Nine strictly correlated electrons in an exponential dot

In the continuous plane, nine electrons have a density ρ ∝ exp(−2r). Pairs at distance d repel with w = 1/d. V is the least mean repulsion of any plan, a joint distribution of the 9 positions with density ρ.

Bounds on V and on integrals are rounded outwards (lower ones down, upper ones up), and percentages come from the printed numbers unless stated otherwise. The tangent's constant term is rounded down.

For a closed-form bound, project each position stereographically to a unit vector X in three dimensions, with r = 0.68 on the equator. Then 1/d = cc′/|X − X′| for c² = 1.36/(0.4624 + r²). By its tangent in |X − X′|² near 1.5², 1/|X − X′| is at least 0.7037 + 0.2963 X·X′. The pair sums are squares of Σc and ΣcX less self-terms, and a mean square is at least the squared mean. With ∫ρc ≥ 9.709, ∫ρc² ≤ 11.75 and |∫ρcX| ≥ 0.74, this gives V ≥ ½[0.7037(9.709² − 11.75) + 0.2963(0.74² − 11.75)] ≥ 27.3.

Upper bounds. The mean number N(r) within r is 1, 2, … at r = 0.283, 0.443, 0.594, 0.753, 0.931, 1.14, 1.43, 1.88. Cut ρ into 1800 thin annuli of equal weight, deal them into 200 equally likely configurations, optimize each one's angles and rotate it at random. Placing electrons at N(r) = t, 1 + t, 2 + t, … for 0 < t < 1 gives V ≤ 29.477, the zigzag t, 2 − t, 2 + t, 4 − t, 4 + t, … gives 29.305, and annealing the deal gives 29.268 (6 s).

Lower bounds. Suppose w ≥ g = u(r) + u(r′) + Σ_{l≤L} K_l(r, r′) cos lθ at all radii and mutual angles θ, where each kernel K_l is positive semidefinite. Summed over all pairs and self-pairs, its term is a sum of squared multipole moments, which average at least those of ρ (zero for l > 0). So V ≥ 8∫ρu + ½∬ρρK₀ − ½Σ∫ρK_l(r, r). A semidefinite program finds g in 18 radial splines, and interval arithmetic checks it everywhere, lowering it slightly where needed. Gaps to the best plan are relative to its repulsion:
L | unknowns | V ≥ | gap | time | g at r = r′ = 0.84
0 | 171 | 22.824 | 22% | 6 s | 0.595
1 | 342 | 27.752 | 5.2% | 9 s | 0.831 + 0.313 cos θ
2 | 513 | 28.954 | 1.1% | 10 s | 0.957 + 0.485 cos θ + 0.123 cos 2θ
3 | 684 | 29.218 | 0.17% | 11 s | 1.027 + 0.590 cos θ + 0.194 cos 2θ + 0.049 cos 3θ
4 | 855 | 29.226 | 0.14% | 14 s | 1.042 + 0.614 cos θ + 0.212 cos 2θ + 0.062 cos 3θ + 0.008 cos 4θ
6 | 1197 | 29.230 | 0.13% | 17 s | 1.040 + 0.612 cos θ + 0.210 cos 2θ + 0.061 cos 3θ + 0.007 cos 4θ + 0.001 cos 5θ
Terms of g under 0.0005 in size are left out.

So 29.230 ≤ V ≤ 29.268. What follows is uncertified. In the best plan, multipole fluctuations account for 5% of the unrounded gap (l = 0), 15% (l = 1), 7% (l = 2), 5% (l = 3) and 5% (l = 4). The rest is any other l, w − g on the plan's pairs, and discretization.

The bound's derivative approximates the Kantorovich potential v = δV/δρ; a trap −v would balance the repulsion. The last three columns are averages over the best plan, for an electron at r and for the count within r:
r | N(r) | ρ | v − v(2.9) | r² × outward force | distance to nearest neighbour | count's variance
0.11 | 0.19 | 4.6 | 8.44 | 0.03 | 0.56 | 0.15
0.21 | 0.60 | 3.8 | 8.12 | 0.16 | 0.53 | 0.24
0.36 | 1.47 | 2.8 | 7.40 | 0.68 | 0.54 | 0.28
0.49 | 2.31 | 2.2 | 6.67 | 1.35 | 0.57 | 0.44
0.63 | 3.23 | 1.6 | 5.87 | 2.23 | 0.61 | 0.26
0.76 | 4.04 | 1.3 | 5.16 | 3.07 | 0.66 | 0.54
0.92 | 4.94 | 0.91 | 4.37 | 4.04 | 0.74 | 0.22
1.1 | 5.81 | 0.63 | 3.59 | 4.91 | 0.86 | 0.34
1.3 | 6.59 | 0.43 | 2.86 | 5.64 | 0.99 | 0.45
1.6 | 7.46 | 0.23 | 1.99 | 6.41 | 1.2 | 0.32
2.2 | 8.40 | 0.070 | 0.823 | 7.23 | 1.7 | 0.24
2.9 | 8.81 | 0.017 | 0 | 7.62 | 2.3 | 0.15

How closely the rounded series for g follow w at r = r′ = 0.84:
θ | w | L = 1 | L = 2 | L = 4 | L = 6
15° | 4.560 | 1.133 | 1.532 | 1.867 | 1.860
30° | 2.300 | 1.102 | 1.439 | 1.676 | 1.671
45° | 1.555 | 1.052 | 1.300 | 1.424 | 1.422
60° | 1.190 | 0.988 | 1.138 | 1.177 | 1.177
75° | 0.978 | 0.912 | 0.976 | 0.977 | 0.978
90° | 0.842 | 0.831 | 0.834 | 0.838 | 0.837
105° | 0.750 | 0.750 | 0.725 | 0.747 | 0.745
120° | 0.687 | 0.675 | 0.653 | 0.687 | 0.686
150° | 0.616 | 0.560 | 0.598 | 0.612 | 0.612
180° | 0.595 | 0.518 | 0.595 | 0.586 | 0.583

Each program's dual is a relaxed pair distribution. In any plan 9 + 2⟨Σ_{i<j} cos lθ⟩ is a mean square, but these distributions need to keep it nonnegative only for l ≤ L:
l | L = 1 | L = 2 | L = 4 | L = 6 | plan
1 | 0.1 | 0.3 | 0.4 | 0.4 | 0.5
2 | −54 | 1.5 | 0.5 | 0.4 | 0.5
3 | 28 | −41 | 5 | 5 | 5
4 | 59 | 38 | 5 | 2.8 | 2.1
5 | −18 | 6 | 18 | 17 | 15
6 | −22 | 36 | 14 | 24 | 10

Some of the plan's configurations, as radii and angles from the outermost, with their repulsion before rounding:
1.7 at 0°, 1.7 at 101°, 1.3 at 271°, 1.3 at 190°, 0.70 at 50°, 0.59 at 324°, 0.58 at 136°, 0.47 at 231°, 0.080 at 48°: repulsion 29.5
2.2 at 0°, 1.6 at 107°, 1.3 at 264°, 1.1 at 187°, 0.77 at 47°, 0.70 at 324°, 0.49 at 132°, 0.42 at 235°, 0.14 at 18°: repulsion 29.4
2.1 at 0°, 2.0 at 124°, 1.1 at 277°, 1.1 at 204°, 0.88 at 61°, 0.62 at 339°, 0.58 at 142°, 0.33 at 243°, 0.19 at 57°: repulsion 29.3
3.0 at 0°, 1.4 at 108°, 1.3 at 253°, 0.95 at 180°, 0.84 at 42°, 0.84 at 318°, 0.39 at 123°, 0.39 at 238°, 0.23 at 1°: repulsion 29.1
3.1 at 0°, 1.6 at 142°, 1.1 at 278°, 1.0 at 69°, 0.87 at 209°, 0.77 at 345°, 0.47 at 143°, 0.29 at 45°, 0.27 at 261°: repulsion 28.9